Entropy of a four-state model with exclusions up to second neighbours on the square lattice

Each site of the infinite square lattice is in one of the states a, b, c, d. Nearest neighbours may not form the pairs bb, cc or dd, and diagonal neighbours may not form the pairs aa, ab or bc, in either order. All allowed configurations have weight 1. Bound κ = lim Z^(1/N), where Z sums these weights on a rectangle of N sites with free boundaries. The entropy per site is ln κ.

Bounds are rounded outwards (lower ones down, upper ones up), and the gaps between them come from the printed numbers.

Let λₙ and μₙ be the growth factors of Z per row on an open strip and on a cylinder, with rows of n sites. Building Z column by column instead uses a matrix S that is symmetric, because the weights are mirror symmetric. Rayleigh's principle for S, with half of a strip as trial vector, gives κ^(n−m) ≥ λₙ/λₘ for odd m < n, and tr Sⁿ gives κⁿ ≤ μₙ for even n (Calkin–Wilf).

Each growth factor is the top eigenvalue of a transfer matrix T. Rows equivalent under spatial symmetry form one class, as do those joined by a slash, which continue alike. Entry (i, j) sums the weights of all rows of class j that can follow one of class i. Rows that are forbidden, or that nothing can follow, are left out.

Strip of 1, on a, b, c, d: T = [1 1 1 1; 1 0 1 1; 1 1 0 1; 1 1 1 0] has the characteristic factor x² − 3x − 1, so λ₁ = (3 + √13)/2 ≈ 3.3028.
Strip of 2, on aa, ab, ac, ad, bc, bd, cd: T = [0 0 0 0 0 0 2; 0 0 0 0 1 1 1; 0 0 0 1 0 0 1; 0 0 1 0 1 0 1; 0 1 0 1 1 1 1; 0 1 0 0 1 1 0; 1 1 1 1 1 0 1] maps (19, 23, 15, 22, 34, 19, 38) to (76, 91, 60, 87, 136, 76, 151), so 87/22 ≤ λ₂ ≤ 76/19. Numerically, λ₂ ≈ 3.9811. Closing it changes nothing, so μ₂ = λ₂.
Cylinder of 3, on acd alone: μ₃ = 1.
Cylinder of 4, on aaaa, aaab/aaac/aaad/aabc/aacd, abab/abcb, abad/abcd, abdb, acac/acbc/acdc, acad, adad/adcd, bcbc, bcbd, bcdc, bdbd, cdcd: T = [0 0 0 0 0 0 0 0 0 0 0 0 2; 0 0 0 0 0 0 0 0 0 0 0 0 1; 0 0 0 0 0 0 0 0 1 2 2 1 1; 0 0 0 0 0 0 0 0 1 1 2 0 1; 0 0 0 0 0 0 0 0 1 2 1 1 0; 0 0 0 0 0 0 0 3 0 0 0 0 1; 0 0 0 0 0 0 1 0 0 0 0 0 0; 0 0 0 0 0 5 0 0 1 0 2 0 1; 0 0 3 6 2 0 0 3 1 2 2 1 1; 0 0 3 3 2 0 0 0 1 2 1 1 0; 0 0 3 6 1 0 0 3 1 1 2 0 1; 0 0 3 0 2 0 0 0 1 2 0 1 0; 1 14 3 6 0 5 0 3 1 0 2 0 1], so μ₄ ≈ 11.160.

Each eigenvalue lies between a Rayleigh quotient and the largest ratio (Tv)ᵢ/vᵢ of a positive vector (Collatz–Wielandt), and what follows uses those enclosures unrounded, or the exact values. The table takes the best m, and gives the least gap so far in ln κ over the entropy, Δ ≈ 0.594 per site. The time at n = 5 includes finding μ₅.
n | m | κ ≥ | κ ≤ | gap/Δ | time
2 | 1 | 1.2053 | 1.9953 | 85% | <0.01 s
3 | 1 | 1.5062 | – | 47% | <0.01 s
4 | 3 | 1.7487 | 1.8278 | 7.4% | <0.01 s
5 | 3 | 1.7915 | – | 3.4% | 0.01 s
6 | 5 | 1.7966 | 1.8142 | 1.6% | 0.05 s
7 | 5 | 1.8074 | – | 0.63% | 0.06 s
8 | 7 | 1.8075 | 1.8123 | 0.45% | 2 s
9 | 7 | 1.8106 | – | 0.16% | 2 s

Parity matters here: λ₃/λ₂ = 1.882 exceeds κ and μ₃^(1/3) = 1.000 is below κ.

Altogether 1.8106 ≤ κ ≤ 1.8123, so 0.59365 ≤ ln κ ≤ 0.59460. With activities exp(∓0.1) for state a, μ₈ gives κ ≤ 1.7917 and κ ≤ 1.8342. By convexity, with κ ≥ 1.8106, its share ρ of the sites obeys 0.104 ≤ ρ ≤ 0.130.